Ground state of a quantum graph with one independent loop and six Dirichlet ends

The wires are AB, AC, BD, DE, DF, EI, FG, GH, HI, HJ, HK, AO, BO, EO, FO, GO, IO of length 1. On each, the Hamiltonian is −d²/dx². At an end marked O, ψ = 0. At the vertices A to K, ψ is continuous and its outgoing slopes add up to zero. Bound the lowest level λ₁.

Bounds are rounded outwards (lower ones down, upper ones up), and the tabulated energies are rounded up. Gaps come from the printed bounds.

The total length is 17, and cutting AC, HJ or HK would isolate a part from O, so rearrangement onto an interval with one free end gives λ₁ ≥ π²/1156 ≥ 0.00853.

The torsion function w solves −w″ = 1. Its vertex values, named after the vertices, obey Σ(own − neighbour's)/ℓ = Σℓ/2, summed over a vertex's wires, of lengths ℓ:

6A − 2B − 2C = 3
−2A + 6B − 2D = 3
−2A + 2C = 1
−2B + 6D − 2E − 2F = 3
−2D + 6E − 2I = 3
−2D + 6F − 2G = 3
−2F + 6G − 2H = 3
−G + 4H − I − J − K = 2
−2E − 2H + 6I = 3
−2H + 2J = 1
−2H + 2K = 1

So (A, B, C, D, E, F, G, H, I, J, K) = (184, 188, 229, 245, 206, 206, 238, 373, 238, 418, 418)/90.

wire | ℓ | w, with x from the first end | maximum | ∫w | ∫w²
AB | 1 | 92/45 + 49x/90 − x²/2 | 2.193 at x = 49/90 | 43/20 | 4.624
AC | 1 | 92/45 + x − x²/2 | 2.544 at C | 107/45 | 5.676
BD | 1 | 94/45 + 17x/15 − x²/2 | 49/18 at D | 112/45 | 6.229
DE | 1 | 49/18 + x/15 − x²/2 | 2.724 at x = 1/15 | 2.5889 | 6.719
DF | 1 | 49/18 + x/15 − x²/2 | 2.724 at x = 1/15 | 2.5889 | 6.719
EI | 1 | 103/45 + 77x/90 − x²/2 | 2.655 at x = 77/90 | 51/20 | 6.514
FG | 1 | 103/45 + 77x/90 − x²/2 | 2.655 at x = 77/90 | 51/20 | 6.514
GH | 1 | 119/45 + 2x − x²/2 | 4.144 at H | 3.4778 | 12.284
HI | 1 | 373/90 − x − x²/2 | 4.144 at H | 3.4778 | 12.284
HJ | 1 | 373/90 + x − x²/2 | 209/45 at J | 4.4778 | 20.073
HK | 1 | 373/90 + x − x²/2 | 209/45 at K | 4.4778 | 20.073
AO | 1 | 92/45 − 139x/90 − x²/2 | 92/45 at A | 1.1056 | 1.572
BO | 1 | 94/45 − 143x/90 − x²/2 | 94/45 at B | 1.1278 | 1.637
EO | 1 | 103/45 − 161x/90 − x²/2 | 103/45 at E | 1.2278 | 1.945
FO | 1 | 103/45 − 161x/90 − x²/2 | 103/45 at F | 1.2278 | 1.945
GO | 1 | 119/45 − 193x/90 − x²/2 | 119/45 at G | 1.4056 | 2.560
IO | 1 | 119/45 − 193x/90 − x²/2 | 119/45 at I | 1.4056 | 2.560

For a positive function, the least value of −w″/w is a lower bound (Barta), so λ₁ ≥ 1/max w ≥ 0.2153. As a trial state, w gives λ₁ ≤ ∫w/∫w² ≈ 40.706/119.93, at most 0.3395.

Grounding one more vertex (ψ = 0 there) gives a lowest level of at most λ₂. The new torsion function peaks at 32/7 for A, 49/11 for B, 4.610 for C, 41/10 for D, 3.950 for E, 3.950 for F, 2.973 for G, 90/37 for H, 2.973 for I, 2.549 for J and 2.549 for K. With H grounded it has A = 143/74, B = 69/37, C = 90/37, D = 80/37, E = 231/148, F = 231/148, G = 151/148, I = 151/148, J = 1/2, K = 1/2 and peaks at C, so Barta gives λ₂ ≥ 0.411.

The energy of w is 40.706/119.93 ≈ 0.33941, and its variance is 17/119.93 − 0.33941² ≈ 0.02655. Temple's bound is 0.33941 − 0.02655/(0.411 − 0.33941), which leaves nothing. Each further step solves −v″ = w and replaces w by v. The table gives its energy and variance, and Temple's bound both with λ₂ ≥ 0.411 and with λ₂ ≥ 0.597, which an exact count of levels proves.

step | upper | variance | lower, with 0.411 | with 0.597 | smaller gap/upper | time so far
1 | 0.3395 | 0.02655 | no bound | 0.2363 | 30% | <1 ms
2 | 0.3153 | 0.00244 | 0.2898 | 0.3066 | 2.8% | 2 ms
3 | 0.30933 | 0.00062 | 0.3032 | 0.3071 | 0.72% | 4 ms
4 | 0.30777 | 0.000163 | 0.30619 | 0.30720 | 0.19% | 7 ms

With the bound on λ₂ at 1.94 times the last energy, this converges slowly. On a wire of length ℓ, a solution of energy k² is fixed by its end values, which allows an exact count. The number of levels below k² is Σ⌊kℓ/π⌋ plus the number of negative Gaussian pivots of the vertex matrix with diagonal Σ cot kℓ and off-diagonals −1/sin kℓ.

Here every kℓ is below π, so only the pivots count.

k | pivots, A to K | count
0.5542 | 4.85, 4.10, 0.736, 3.81, 3.90, 3.67, 3.86, 5.53, 3.11, 0.808, 0.00045 | 0
0.5543 | 4.85, 4.10, 0.735, 3.80, 3.90, 3.67, 3.86, 5.53, 3.11, 0.808, −0.00024 | 1

The count alone gives 0.30713 ≤ λ₁ ≤ 0.30725. The iteration's best lower bound is sharper, so in all 0.30720 ≤ λ₁ ≤ 0.30725.